Three bosons in a double well, in one dimension

Three bosons (ħ = m = 1) move in the continuum on the whole line, in the potential v(x) = −5.5/cosh²(x + 1.5) − 5/cosh²(x − 1.5). They have the Rydberg-dressed repulsion w(r) = 2/[1 + (r/2)⁶]. E is the lowest level, and E′ the second level.

Bounds, including those on v and orbital energies, are rounded outwards (lower ones down, upper ones up). Gaps come from the printed numbers.

Cutting the line at ±7 with Neumann conditions can only lower E, and v ≥ −0.001 outside. With one, two or three particles out there, their repulsion dropped and the rest bounded as below, the energy is at least −7.601 − 0.001 = −7.602, −4.153 − 2 × 0.001 = −4.155 or −3 × 0.001 = −0.003. So a lower bound for |x| < 7 holds on the whole line, up to −7.602.

Inside the cuts, orbitals 1 to 4 have energies of at least −4.153, −3.738, −2.019, −1.469. Dropping w gives E ≥ −3 × 4.153 = −12.459.

A preliminary trial state gives E ≤ −9.52. Bazley's inequality w ≥ P[P(w + c)⁻¹P]⁻¹P − c holds for any projection P and shift c > 0. If P keeps the orbital products with energy under the cutoff −9.52 + 3c, all others stay at or above −9.52, and a finite matrix gives the bound. Projected singly, the pairs in the orbitals (1,1,1), even or odd under exchange, would trade means for harmonic means:
pair | number | ⟨w⟩ | 1/⟨1/(w + 0.3)⟩ − 0.3
(1,1) even | 3 | 1.957 | 1.905
First order is about −12.459 + 3 × 1.957 ≈ −6.588. The cutoff −8.62 keeps eleven states and gives −9.569. The best trial state's main configurations in the first eight orbitals have these uncertified weights.
orbitals | energy | in that matrix's lowest state | in the best trial state
(1,1,2) | −2 × 4.153 − 3.738 = −12.044 | 0.9436 | 0.9361
(1,1,3) | −2 × 4.153 − 2.019 = −10.325 | 0.0175 | 0.0189
(1,1,4) | −2 × 4.153 − 1.469 = −9.775 | 0.0114 | 0.0144
(1,1,1) | −3 × 4.153 = −12.459 | 0.0131 | 0.0128
(1,2,3) | −4.153 − 3.738 − 2.019 = −9.910 | 0.0098 | 0.0102
(1,2,2) | −4.153 − 2 × 3.738 = −11.629 | 0.0039 | 0.0039
(1,2,4) | −4.153 − 3.738 − 1.469 = −9.360 | 0.0007 | 0.0026
all others | – | under 0.0005 | 0.0011

Rayleigh–Ritz with walls at ±7 gives upper bounds, and gaps are relative to w's effect, 2.93.
c | cutoff | Neumann states | lower | upper | gap | time
0.3 | −8.62 | 11 | −9.569 | −9.520 | 1.7% | 60 ms
1 | −6.52 | 38 | −9.5317 | −9.5246 | 0.24% | 70 ms
2 | −3.52 | 117 | −9.5274 | −9.5259 | 0.051% | 90 ms
3 | −0.52 | 290 | −9.52675 | −9.52625 | 0.017% | 0.14 s
5 | 5.48 | 905 | −9.526418 | −9.526379 | 0.0013% | 0.68 s
So −9.526418 ≤ E ≤ −9.526379. Removing particles in turn leaves two particles in [−7.60013, −7.60012], costing 1.926249 to 1.926298, then one particle in [−4.15273, −4.15272], costing 3.44739 to 3.44741.

The same method encloses the other state.
state | bound without w (inside the cuts) | main orbitals and weight | lower | upper | minus E
second level | −12.044 | (1,2,2), 94% | −9.109820 | −9.109778 | [0.416559, 0.416640]

Other repulsions give:
w | E | E′ − E
0.2/[1 + (r/2)⁶] | [−11.88244, −11.88243] | [0.11962, 0.11965]
0.5/[1 + (r/2)⁶] | [−11.39679, −11.39677] | [0.41922, 0.41931]
1/[1 + (r/2)⁶] | [−10.75832, −10.75809] | [0.41903, 0.41950]
3/[1 + (r/2)⁶] | [−8.33314, −8.33258] | [0.41464, 0.41578]